A lower bound worked in full for difluorovinylidene (C₂F₂) with C–F at 1.6 Å, (4e, 4o)

The model geometry is planar C2v, with these bond lengths in Å: C1–F1, C1–F2 1.30; C1–C2 1.35. Angle: F1–C1–F2 114°. From there C1–F1 and C1–F2 are set to 1.6 Å, the pieces moving rigidly. H is the Coulomb Hamiltonian of 4 electrons in the 4 natural orbitals of a ¹A₁ CASSCF/cc-pVDZ solution, with 13 inner orbitals (7 a₁, 1 a₂, 2 b₁, 3 b₂) kept full.

Orbitals (C2v labels; main atomic weights):
1 (a₁): σ(C–F); F 2p 62%, C1 2p 20%
2 (b₂): σ(C–F); F 2p 71%, C1 2p 27%
3 (a₁): σ*(C–F); F 2p 36%, C1 2s 31%, C1 2p 25%
4 (b₂): σ*(C–F); C1 2p 60%, F 2p 27%

With E_pq = Σ_σ a†_pσ a_qσ, and leaving out the constant energy of the nuclei and inner orbitals, H = Σ h_pq E_pq + ½ Σ (pq|rs)(E_pq E_rs − δ_qr E_ps). The integrals below, rounded to whole millihartrees (mEh), define this finite model, whose lower bounds say nothing about the continuum. Those not related to them by permutation symmetry are zero.
h₁₁ = −2075, h₂₂ = −1989, h₃₃ = −1608, h₄₄ = −1448, h₁₃ = 45, h₂₄ = −16
(11|11) = 504, (22|22) = 496, (33|33) = 589, (44|44) = 567, (11|22) = 487, (11|33) = 534, (11|44) = 495, (22|33) = 509, (22|44) = 496, (33|44) = 539
(12|12) = 194, (13|13) = 150, (14|14) = 78, (23|23) = 120, (24|24) = 131, (34|34) = 152
(11|13) = −11, (11|24) = 19, (12|14) = 74, (12|23) = 118, (12|34) = 164, (13|22) = 37, (13|24) = 124, (13|33) = −28, (13|44) = −28, (14|23) = 94, (14|34) = 61, (22|24) = 41, (23|34) = 98, (24|33) = 14, (24|44) = −32

Enclose its lowest singlet energy E by a trial state and a certificate short enough to check.

Energy bounds are rounded outwards (lower ones down, upper ones up), and floors on eigenvalues and the certificate's constant are rounded down. Gaps come from the printed energies.

The determinant Φ with occupations |2200⟩ has E₀ = 2h₁₁ + 2h₂₂ + (11|11) + (22|22) + 4(11|22) − 2(12|12) = −5568. These orthogonal functions have its spin:
E₃₁²Φ/2, with coupling to Φ (13|13) = 150, lies −2h₁₁ + 2h₃₃ − (11|11) + (33|33) − 4(11|22) + 4(22|33) + 2(12|12) − 2(23|23) = 1255 above it
E₃₁E₄₂Φ, with squared norm 4 and coupling to Φ 4(13|24) − 2(14|23) = 308
E₃₂²Φ/2, with coupling to Φ (23|23) = 120
E₄₂²Φ/2, with coupling to Φ (24|24) = 131
E₄₁²Φ/2, with coupling to Φ (14|14) = 78
On Φ and these, H − E₀ has the lower triangle [0; 150, 1255; 308, 168, 6068; 120, 194, −516, 1131; 131, 0, 168, 152, 1417; 78, 152, −516, 0, 194, 1479]. The coefficients 1, −0.09, −0.06, −0.1, −0.06, −0.05 give E ≤ −5568 − 57.777/1.0386 ≤ −5623.62. Full CI, which is numerically exact, gives E ≤ −5655.604, so the correlation energy E₀ − E is 87.604 mEh.

On 4 electrons, H is a sum over pairs of K = (h + h′)/3 + v, where h and h′ act on the pair's two electrons and v is their repulsion. A singlet has on average 3 singlet and 3 triplet pairs. Each costs at least K's lowest eigenvalue for its spin (the D condition). The normalized pair 11 has 2×(−2075)/3 + 504 = −879.3, and 12 has (−2075 − 1989)/3 + 487 ± 194. Here are K's blocks, as rounded lower triangles, each with a floor on its eigenvalues that was proved by exact elimination.
Singlet 11, 13, 22, 24, 33, 44: [−879.3; 5.7, −543.7; 194.0, 166.9, −830.0; 104.7, 258.0, 50.4, −518.7; 150.0, −18.4, 120.0, 138.6, −483.0; 78.0, 86.3, 131.0, −52.8, 152.0, −398.3] ≥ −1091.6
Singlet 12, 14, 23, 34: [−673.7; 87.7, −601.3; 170.0, 288.0, −570.0; 218.0, 48.0, 106.7, −327.7] ≥ −893.0
Triplet 12, 14, 23, 34: [−1061.7; −60.3, −757.3; 66.0, 40.0, −810.0; 30.0, −74.0, 89.3, −631.7] ≥ −1092.1
Triplet 13, 24: [−843.7; 70.0, −780.7] ≥ −889.0
So E ≥ −3×1091.6 − 3×1092.1 = −6551.1, a gap of 1022% of the correlation energy.

Holes give the Q condition. The full shell has the Fock elements F₁₁ = −2075 + 504 + 2×487 − 194 + 2×534 − 150 + 2×495 − 78 = 1039, F₂₂ = −1989 + 496 + 2×487 − 194 + 2×509 − 120 + 2×496 − 131 = 1046, F₃₃ = −1608 + 589 + 2×534 − 150 + 2×509 − 120 + 2×539 − 152 = 1723, F₄₄ = −1448 + 567 + 2×495 − 78 + 2×496 − 131 + 2×539 − 152 = 1818, F₁₃ = −155 and F₂₄ = −113, and the energy tr(h + F) = −1494. Its 4 holes have −F for h and the same repulsion, and form 3 singlet and 3 triplet pairs.
Singlet 11, 13, 22, 24, 33, 44: [−188.7; 57.5, −236.7; 194.0, 166.9, −201.3; 104.7, 258.0, 111.3, −327.7; 150.0, 33.5, 120.0, 138.6, −559.7; 78.0, 86.3, 131.0, 8.0, 152.0, −645.0] ≥ −795.7
Singlet 12, 14, 23, 34: [−14.0; 130.7, −379.3; 206.7, 288.0, −294.0; 218.0, 84.7, 149.7, −489.3] ≥ −639.5
Triplet 12, 14, 23, 34: [−402.0; −17.3, −535.3; 29.3, 40.0, −534.0; 30.0, −37.3, 46.3, −793.3] ≥ −809.6
Triplet 13, 24: [−536.7; 70.0, −589.7] ≥ −638.1
So E ≥ −1494 − 3×795.7 − 3×809.6 = −6309.9, a gap of 747%.

Subtracting squares first does better. Let γ_pq = ⟨E_pq⟩ and Γ_pq,rs = Σ_στ ⟨a†_pσ a†_qτ a_sτ a_rσ⟩ = Γ_qp,sr = Γ_rs,pq in a real state, so that ⟨H⟩ = Σ h_pq γ_pq + ½ Σ (pr|qs) Γ_pq,rs. ‖B‖² is ⟨B†B⟩ summed over any spin components, P†_pq = a†_p↑a†_q↓ + a†_q↑a†_p↓ (one term if p = q), and σ_pq = a†_p σ a_q with Pauli's matrices.
s₁ = ‖P†₁₂ + 0.42P†₂₃ + 0.27P†₁₄ + 0.19P†₃₄‖² = 2.5708 − 1.0729γ₁₁ − 1.1764γ₂₂ − 0.2125γ₃₃ − 0.109γ₄₄ − 0.9426γ₁₃ − 0.6996γ₂₄ + Γ₁₂,₁₂ + Γ₁₂,₂₁ + 0.0729Γ₁₄,₁₄ + 0.0729Γ₁₄,₄₁ + 0.1764Γ₂₃,₂₃ + 0.1764Γ₂₃,₃₂ + 0.0361Γ₃₄,₃₄ + 0.0361Γ₃₄,₄₃ + 0.54Γ₁₂,₁₄ + 0.84Γ₁₂,₂₃ + 0.84Γ₁₂,₃₂ + 0.38Γ₁₂,₃₄ + 0.54Γ₁₂,₄₁ + 0.38Γ₁₂,₄₃ + 0.2268Γ₁₄,₂₃ + 0.2268Γ₁₄,₃₂ + 0.1026Γ₁₄,₃₄ + 0.1026Γ₁₄,₄₃ + 0.1596Γ₂₃,₃₄ + 0.1596Γ₂₃,₄₃
s₂ = ‖P†₁₁ + 0.92P†₂₂ + 0.24P†₃₃ + 0.15P†₄₄‖² = 1.9265 − γ₁₁ − 0.8464γ₂₂ − 0.0576γ₃₃ − 0.0225γ₄₄ + 0.5Γ₁₁,₁₁ + 0.4232Γ₂₂,₂₂ + 0.0288Γ₃₃,₃₃ + 0.01125Γ₄₄,₄₄ + 0.92Γ₁₁,₂₂ + 0.24Γ₁₁,₃₃ + 0.15Γ₁₁,₄₄ + 0.2208Γ₂₂,₃₃ + 0.138Γ₂₂,₄₄ + 0.036Γ₃₃,₄₄
s₃ = ‖P†₁₃ + 0.87P†₂₂ + 0.8P†₂₄ + 0.1P†₄₄‖² = 4.0469 − γ₁₁ − 1.3969γ₂₂ − γ₃₃ − 0.65γ₄₄ − 1.552γ₂₄ + Γ₁₃,₁₃ + Γ₁₃,₃₁ + 0.37845Γ₂₂,₂₂ + 0.64Γ₂₄,₂₄ + 0.64Γ₂₄,₄₂ + 0.005Γ₄₄,₄₄ + 1.74Γ₁₃,₂₂ + 1.6Γ₁₃,₂₄ + 1.6Γ₁₃,₄₂ + 0.2Γ₁₃,₄₄ + 1.392Γ₂₂,₂₄ + 0.087Γ₂₂,₄₄ + 0.16Γ₂₄,₄₄
s₄ = ‖P†₁₁ + 0.77P†₁₃ + 0.75P†₂₄ + 0.19P†₃₃‖² = 3.3469 − 1.5929γ₁₁ − 0.5625γ₂₂ − 0.629γ₃₃ − 0.5625γ₄₄ − 1.8326γ₁₃ + 0.5Γ₁₁,₁₁ + 0.5929Γ₁₃,₁₃ + 0.5929Γ₁₃,₃₁ + 0.5625Γ₂₄,₂₄ + 0.5625Γ₂₄,₄₂ + 0.01805Γ₃₃,₃₃ + 1.54Γ₁₁,₁₃ + 1.5Γ₁₁,₂₄ + 0.19Γ₁₁,₃₃ + 1.155Γ₁₃,₂₄ + 0.2926Γ₁₃,₃₃ + 1.155Γ₁₃,₄₂ + 0.285Γ₂₄,₃₃
s₅ = ‖E₁₃ + 0.85E₂₄ + 0.27E₃₁ + 0.25E₄₂‖² = 0.0729γ₁₁ + 0.0625γ₂₂ + γ₃₃ + 0.7225γ₄₄ + 1.0729Γ₁₃,₃₁ + 0.785Γ₂₄,₄₂ + 0.54Γ₁₁,₃₃ + 0.959Γ₁₂,₃₄ + 1.835Γ₁₄,₃₂ + 0.425Γ₂₂,₄₄
s₆ = ‖σ₃₄ + 0.89σ₁₂ + 0.41σ₄₃ + 0.31σ₂₁‖² = 0.2883γ₁₁ + 2.3763γ₂₂ + 0.5043γ₃₃ + 3γ₄₄ − 1.7764Γ₁₂,₁₂ − 0.8882Γ₁₂,₂₁ − 2.3362Γ₃₄,₃₄ − 1.1681Γ₃₄,₄₃ − 1.6554Γ₁₁,₂₂ − 1.3498Γ₁₃,₂₄ − 2.6996Γ₁₃,₄₂ − 2.0342Γ₁₄,₂₃ − 4.0684Γ₁₄,₃₂ − 2.46Γ₃₃,₄₄
s₇ = ‖E₂₃ + 0.44E₄₃ + 0.09E₃₂‖² = 0.0081γ₂₂ + 1.1936γ₃₃ + 1.0081Γ₂₃,₃₂ + 0.1936Γ₃₄,₄₃ + 0.18Γ₂₂,₃₃ + 0.88Γ₂₃,₃₄ + 0.0792Γ₂₄,₃₃
s₈ = ‖P†₁₄ + 0.64P†₂₃ − 0.52P†₁₂ − 0.09P†₃₄‖² = 3.3762 − 1.2704γ₁₁ − 0.68γ₂₂ − 0.4177γ₃₃ − 1.0081γ₄₄ + 0.8456γ₁₃ + 1.1552γ₂₄ + 0.2704Γ₁₂,₁₂ + 0.2704Γ₁₂,₂₁ + Γ₁₄,₁₄ + Γ₁₄,₄₁ + 0.4096Γ₂₃,₂₃ + 0.4096Γ₂₃,₃₂ + 0.0081Γ₃₄,₃₄ + 0.0081Γ₃₄,₄₃ − 1.04Γ₁₂,₁₄ − 0.6656Γ₁₂,₂₃ − 0.6656Γ₁₂,₃₂ + 0.0936Γ₁₂,₃₄ − 1.04Γ₁₂,₄₁ + 0.0936Γ₁₂,₄₃ + 1.28Γ₁₄,₂₃ + 1.28Γ₁₄,₃₂ − 0.18Γ₁₄,₃₄ − 0.18Γ₁₄,₄₃ − 0.1152Γ₂₃,₃₄ − 0.1152Γ₂₃,₄₃

In ⟨H⟩ − 272.5s₁ − 243.9s₂ − 124s₃ − 80s₄ − 63s₅ − 24s₆ − 83.9s₇ − 14.2s₈, these coefficients change:
constant: −2.5708×272.5 − 1.9265×243.9 − 4.0469×124 − 3.3469×80 − 3.3762×14.2 ≥ −1987.93
γ₁₁: −2075 + 1.0729×272.5 + 243.9 + 124 + 1.5929×80 − 0.0729×63 − 0.2883×24 + 1.2704×14.2 ≈ −1280.77
γ₂₂: −1989 + 1.1764×272.5 + 0.8464×243.9 + 1.3969×124 + 0.5625×80 − 0.0625×63 − 2.3763×24 − 0.0081×83.9 + 0.68×14.2 ≈ −1295.77
γ₃₃: −1608 + 0.2125×272.5 + 0.0576×243.9 + 124 + 0.629×80 − 63 − 0.5043×24 − 1.1936×83.9 + 0.4177×14.2 ≈ −1531.04
γ₄₄: −1448 + 0.109×272.5 + 0.0225×243.9 + 0.65×124 + 0.5625×80 − 0.7225×63 − 3×24 + 1.0081×14.2 ≈ −1390.41
γ₁₃: 90 + 0.9426×272.5 + 1.8326×80 − 0.8456×14.2 ≈ 481.46
γ₂₄: −32 + 0.6996×272.5 + 1.552×124 − 1.1552×14.2 ≈ 334.69
Γ₁₁,₁₁: 252 − 0.5×243.9 − 0.5×80 = 90.05
Γ₁₂,₁₂: 487 − 272.5 + 1.7764×24 − 0.2704×14.2 ≈ 253.29
Γ₁₂,₂₁: 194 − 272.5 + 0.8882×24 − 0.2704×14.2 ≈ −61.02
Γ₁₃,₁₃: 534 − 124 − 0.5929×80 ≈ 362.57
Γ₁₃,₃₁: 150 − 124 − 0.5929×80 − 1.0729×63 ≈ −89.02
Γ₁₄,₁₄: 495 − 0.0729×272.5 − 14.2 ≈ 460.93
Γ₁₄,₄₁: 78 − 0.0729×272.5 − 14.2 ≈ 43.93
Γ₂₂,₂₂: 248 − 0.4232×243.9 − 0.37845×124 ≈ 97.85
Γ₂₃,₂₃: 509 − 0.1764×272.5 − 0.4096×14.2 ≈ 455.11
Γ₂₃,₃₂: 120 − 0.1764×272.5 − 1.0081×83.9 − 0.4096×14.2 ≈ −18.46
Γ₂₄,₂₄: 496 − 0.64×124 − 0.5625×80 = 371.64
Γ₂₄,₄₂: 131 − 0.64×124 − 0.5625×80 − 0.785×63 ≈ −42.82
Γ₃₃,₃₃: 294.5 − 0.0288×243.9 − 0.01805×80 ≈ 286.03
Γ₃₄,₃₄: 539 − 0.0361×272.5 + 2.3362×24 − 0.0081×14.2 ≈ 585.12
Γ₃₄,₄₃: 152 − 0.0361×272.5 + 1.1681×24 − 0.1936×83.9 − 0.0081×14.2 ≈ 153.84
Γ₄₄,₄₄: 283.5 − 0.01125×243.9 − 0.005×124 ≈ 280.14
Γ₁₁,₁₃: −22 − 1.54×80 = −145.2
Γ₁₁,₂₂: 194 − 0.92×243.9 + 1.6554×24 ≈ 9.34
Γ₁₁,₂₄: 148 − 1.5×80 = 28
Γ₁₁,₃₃: 150 − 0.24×243.9 − 0.19×80 − 0.54×63 ≈ 42.24
Γ₁₁,₄₄: 78 − 0.15×243.9 ≈ 41.42
Γ₁₂,₁₄: 38 − 0.54×272.5 + 1.04×14.2 ≈ −94.38
Γ₁₂,₂₃: 236 − 0.84×272.5 + 0.6656×14.2 ≈ 16.55
Γ₁₂,₃₂: 74 − 0.84×272.5 + 0.6656×14.2 ≈ −145.45
Γ₁₂,₃₄: 248 − 0.38×272.5 − 0.959×63 − 0.0936×14.2 ≈ 82.7
Γ₁₂,₄₁: 148 − 0.54×272.5 + 1.04×14.2 ≈ 15.62
Γ₁₂,₄₃: 188 − 0.38×272.5 − 0.0936×14.2 ≈ 83.12
Γ₁₃,₂₂: 236 − 1.74×124 = 20.24
Γ₁₃,₂₄: 328 − 1.6×124 − 1.155×80 + 1.3498×24 ≈ 69.6
Γ₁₃,₃₃: −56 − 0.2926×80 ≈ −79.41
Γ₁₃,₄₂: 188 − 1.6×124 − 1.155×80 + 2.6996×24 ≈ −38.01
Γ₁₃,₄₄: 122 − 0.2×124 = 97.2
Γ₁₄,₂₃: 328 − 0.2268×272.5 + 2.0342×24 − 1.28×14.2 ≈ 296.84
Γ₁₄,₃₂: 248 − 0.2268×272.5 − 1.835×63 + 4.0684×24 − 1.28×14.2 ≈ 150.06
Γ₁₄,₃₄: −56 − 0.1026×272.5 + 0.18×14.2 ≈ −81.4
Γ₁₄,₄₃: 122 − 0.1026×272.5 + 0.18×14.2 ≈ 96.6
Γ₂₂,₂₄: 82 − 1.392×124 ≈ −90.61
Γ₂₂,₃₃: 120 − 0.2208×243.9 − 0.18×83.9 ≈ 51.04
Γ₂₂,₄₄: 131 − 0.138×243.9 − 0.087×124 − 0.425×63 ≈ 59.78
Γ₂₃,₃₄: 196 − 0.1596×272.5 − 0.88×83.9 + 0.1152×14.2 ≈ 80.31
Γ₂₃,₄₃: 28 − 0.1596×272.5 + 0.1152×14.2 ≈ −13.86
Γ₂₄,₃₃: 196 − 0.285×80 − 0.0792×83.9 ≈ 166.56
Γ₂₄,₄₄: −64 − 0.16×124 = −83.84
Γ₃₃,₄₄: 152 − 0.036×243.9 + 2.46×24 ≈ 202.26
Sharing each, unrounded, among its equal moments gives new integrals, and a new K.
Singlet 11, 13, 22, 24, 33, 44: [−673.75; 10.81, −663.73; 9.34, 14.31, −668.14; 19.80, 15.79, 14.82, −566.57; 42.24, 57.33, 51.04, 117.77, −448.63; 41.42, 68.73, 59.78, 19.60, 202.26, −366.67] ≥ −682.03
Singlet 12, 14, 23, 34: [−666.58; 16.40, −385.53; 15.79, 223.45, −505.62; 82.91, 87.84, 89.01, −234.86] ≥ −682.05
Triplet 12, 14, 23, 34: [−544.53; 0.78, −473.40; 0.76, 73.39, −468.69; −0.21, −8.76, −8.70, −542.54] ≥ −544.56
Triplet 13, 24: [−485.68; 53.80, −480.94] ≥ −537.17
So E ≥ −1987.93 − 3×682.05 − 3×544.56 = −5667.76, a gap of 14%, and with the short trial state −5667.76 ≤ E ≤ −5623.62.

What each square buys, with the weights optimized afresh each time:
square | E ≥ with those up to it | E ≥ with all but it
s₁ | −6109 | −6161
s₂ | −5852.8 | −6015
s₃ | −5786.8 | −5775.8
s₄ | −5733.0 | −5752.3
s₅ | −5709.5 | −5711.1
s₆ | −5691.8 | −5709.5
s₇ | −5678.3 | −5682.8
s₈ | −5666.7 | −5678.3

A semidefinite program over all squares of aa, a†a† and a†a (DQG) certifies −5656.429 (a gap of 0.94%, in 0.02 s). Adding T1 and T2′, the sums of two squares of cubic operators whose three-electron terms cancel, gives −5655.605 (exact but for rounding).